Hydrogen in a lens-shaped cavity

Hard paraboloids keep an electron to r + z < 6 and r − z < 6, with H = −½∇² − 1/r, in atomic units. Enclose E, the lowest level with L_z = 1, in the 3D continuum.

Bounds are rounded outwards (lower ones down, upper ones up), as are the least and greatest ratios before they are added. Gaps come from the printed numbers.

The cavity runs from z = −3 to 3, so the free atom gives E ≥ −0.125. The ball of radius 3 about the nucleus fits inside, so a local-energy bound in it gives E ≤ 0.4813. The ball of radius 6 contains the cavity, so a local-energy bound in it gives E ≥ −0.0556.

With ξ = r + z, η = r − z and ψ = (x + iy) f(ξ)g(η), r(H − ε)ψ/ψ = α(ξ) + β(η) − 1, where
  αf = −ξf″ − 2f′ − ½εξf,
  βg = −ηg″ − 2g′ − ½εηg.
For positive f and g that vanish at the wall, min α + min β ≥ 1 proves E ≥ ε, and max α + max β ≤ 1 proves E ≤ ε, since (H − ε)ψ/ψ then has one sign (Barta). Put ξ = 6t in f and η = 6t in g, with derivatives in t from now on. When a quotient's numerator and denominator are expanded in t^j(1 − t)^(n − j), it is a weighted mean of the ratios of their coefficients.

At ε = 0.1:
  3αf = −0.5t f″ − f′ − 0.9t f, and a finite α needs f″(1) = −2f′(1),
  f = (1 − t)(21 − 11t − t² + t³) = 21 − 32t + 10t² + 2t³ − t⁴,
  α = (32 − 16.9t − 0.1t² + 0.9t³ − 0.9t⁴)/[3(21 − 11t − t² + t³)],
  with ratios 32/63 ≈ 0.5079, 111.1/219 ≈ 0.5073, 141.2/276 ≈ 0.5116, 78/150 ≈ 0.5200, 15/30 ≈ 0.5000.
  3βg = −0.5t g″ − g′ − 0.9t g, and a finite β needs g″(1) = −2g′(1),
  g = (1 − t)(23 − 12t − t² + t³) = 23 − 35t + 11t² + 2t³ − t⁴,
  β = (35 − 18.7t + 0.8t² + 0.9t³ − 0.9t⁴)/[3(23 − 12t − t² + t³)],
  with ratios 35/69 ≈ 0.5072, 121.3/240 ≈ 0.5054, 154.7/303 ≈ 0.5106, 86.4/165 ≈ 0.5236, 17.1/33 ≈ 0.5182.
Since 0.500 + 0.505 > 1, E ≥ 0.1.

At ε = 0.112:
  3αf = −0.5t f″ − f′ − 1.008t f,
  f = (1 − t)(74 − 35t − 9t² + 7t³ − t⁴) = 74 − 109t + 26t² + 16t³ − 8t⁴ + t⁵,
  α = (109 − 43.592t − 29.72t² + 24.072t³ − 7.056t⁴ + 1.008t⁵)/[3(74 − 35t − 9t² + 7t³ − t⁴)],
  with ratios 109/222 ≈ 0.49099, 501.408/1005 ≈ 0.49891, 885.912/1773 ≈ 0.49967, 763.36/1530 ≈ 0.49893, 322.56/648 ≈ 0.49778, 53.712/108 ≈ 0.49733.
  3βg = −0.5t g″ − g′ − 1.008t g,
  g = (1 − t)(74 − 35t − 9t² + 7t³ − t⁴) = 74 − 109t + 26t² + 16t³ − 8t⁴ + t⁵,
  β = (109 − 43.592t − 29.72t² + 24.072t³ − 7.056t⁴ + 1.008t⁵)/[3(74 − 35t − 9t² + 7t³ − t⁴)],
  with ratios 109/222 ≈ 0.49099, 501.408/1005 ≈ 0.49891, 885.912/1773 ≈ 0.49967, 763.36/1530 ≈ 0.49893, 322.56/648 ≈ 0.49778, 53.712/108 ≈ 0.49733.
Since 0.4997 + 0.4997 < 1, E ≤ 0.112.

Polynomials fitted to flatten α and β do better, and are checked exactly. Numerical solutions guide the fits and each ε. The ranges are taken at ε ≈ E, and gaps are relative to the rise 0.234 above the free level. Degree 2 gave no enclosure.
degree | range of α | range of β | lower | upper | relative gap | seconds
3 | 0.051 | 0.051 | 0.093 | 0.194 | 0.43 | 0.2
4 | 0.0043 | 0.0043 | 0.1072 | 0.1115 | 0.018 | 0.1
6 | 2.0e-5 | 2.0e-5 | 0.109245 | 0.109265 | 8.5e-5 | 0.1
8 | 5.0e-8 | 5.0e-8 | 0.109254491 | 0.109254541 | 2.1e-7 | 0.1
α and β approach the separation constants 0.5000 and 0.5000 (uncertified).

Varying the limit on r + z:
limit on r + z | lower | upper
4.2 | 0.27329 | 0.27330
5.4 | 0.14916 | 0.14917
6 | 0.10925 | 0.10926
8.4 | 0.02016 | 0.02017